How densely can fermions fill a Landau level with some angular momenta forbidden?

Spinless fermions occupy one Landau level of the infinite plane, with magnetic length 1, and m is a pair's relative angular momentum. We bound the greatest filling ν, in particles per flux quantum, at which (a) no pair has m = 3 or 7; (b) no pair has m = 3, 5 or 7.

Ceilings on ν are rounded up, and ratios come from the printed numbers.

The guiding centres Rⱼ have a structure factor s = ⟨|Σⱼ exp(ik·Rⱼ)|²⟩/N ≥ 0, averaged over angles and without the mean density's peak. Write x = k² and [f] = ∫s f exp(−x/2) dx. A particle has on average aₘ = 2ν − 2(−1)ᵐ + [Lₘ] ≥ 0 partners of relative angular momentum m, with Laguerre's Lₘ(x). The statistics make aₘ = 0 for even m. A nonnegative function has a nonnegative moment, and adding amplitudes until only ν is left caps ν. Interval arithmetic proves each inequality for all x ≥ 0.

Those are the pair constraints. For three-fermion operators O, ⟨O†O + OO†⟩ ≥ 0 gives matrix conditions on the same unknowns. T2 is for a pair with odd m and a hole with angular momentum j about it, up to some m + j. Its diagonal is aₘ/4 + [ψ] ≥ 1, where ψ = 2(i!/(i + l)!) xˡ Lᵢ⁽ˡ⁾(x)² exp(−x/2), i = min(m, j) and l = |m − j|.

(a) a₃ = a₇ = 0. Laughlin's Π(zᵢ − zⱼ)⁹ reaches ν = 1/9. Use T2 for m = 3 and j = 0, with ψ = (1/3)x³ exp(−x/2). The optimum with pair constraints alone violates it, with a₃/4 + [ψ] = 0.354.
W = 0.531L₀ + 0.223L₂ + 0.16925L₃ + 0.083L₄ − 0.005L₆ − 0.001L₇ − 0.279ψ = 1.00025 − 1.24875x + 1.13275x²/2 − 0.36625x³/6 − 0.027x⁴/24 + 0.051x⁵/120 − 0.012x⁶/720 + 0.001x⁷/5040 − 0.279ψ ≥ 0

x | 0.5 | 1 | 2 | 4 | 7 | 10 | 15
W | 0.501 | 0.200 | 0.001 | 0.437 | 0.755 | 0.049 | 13.35

So 0 ≤ [W] + 0.279(a₃/4 + [ψ] − 1) = 1.0485 − 2.0005ν, and ν ≤ 0.5242.

(b) a₃ = a₅ = a₇ = 0. Laughlin's Π(zᵢ − zⱼ)⁹ reaches ν = 1/9. Use T2 for m = 1 and j = 1, with ψ = 2(1 − x)² exp(−x/2). The optimum with pair constraints alone violates it, with a₁/4 + [ψ] = 0.851.
W = 0.4028L₀ − 0.12335L₁ + 0.1595L₂ + 0.225L₃ + 0.1696L₄ + 0.098L₅ + 0.0469L₆ + 0.0179L₇ + 0.0048L₈ − 0.0007L₁₀ − 0.0004L₁₁ − 0.4934ψ = 1.00005 − 2.47275x + 3.9924x²/2 − 3.5667x³/6 + 2.0466x⁴/24 − 0.6629x⁵/120 − 0.0252x⁶/720 + 0.1597x⁷/5040 − 0.0927x⁸/40320 + 0.029x⁹/362880 − 0.0051x¹⁰/3628800 + 0.0004x¹¹/39916800 − 0.4934ψ ≥ 0

x | 0.6 | 1 | 2 | 4 | 7.5 | 12.8
W | 0.0003 | 0.009 | 0.110 | 0.220 | 0.002 | 0.016

So 0 ≤ [W] + 0.0004a₁₁ + 0.4934(a₁/4 + [ψ] − 1) = 0.6381 − 2.0001ν, and ν ≤ 0.3191.

Optimized ceilings on ν follow, first from the pair constraints up to a given m, and last with one group of them left out.

Constraints | (a) | (b) | Time
m ≤ 7 | 0.5674 | 0.4278 | 0.04 s
m ≤ 11 | 0.5617 | 0.3528 | 0.05 s
m ≤ 15 | 0.5611 | 0.3498 | 0.06 s
m ≤ 19 | 0.5516 | 0.3497 | 0.08 s
pairs and T2 to 4 | 0.4766 | 0.2999 | 0.1 s
pairs and T2 to 10 | 0.3948 | 0.2796 | 0.3 s
pairs and T2 to 16 | 0.3776 | 0.2727 | 1.0 s
m ≤ 19 without aₘ ≥ 0 | 0.5530 | 0.3553 | –

So the greatest filling lies (a) between 1/9 and 0.3776, a ratio of 3.40; (b) between 1/9 and 0.2727, a ratio of 2.45. With pair constraints alone, the relaxations' optima begin with these uncertified amplitudes, where 0 means under 0.0005:

m | 1 | 3 | 5 | 7 | 9 | 11
(a) aₘ | 2.54 | 0 | 3.51 | 0 | 5.42 | 2.72
(b) aₘ | 2.11 | 0 | 0 | 0 | 4.23 | 0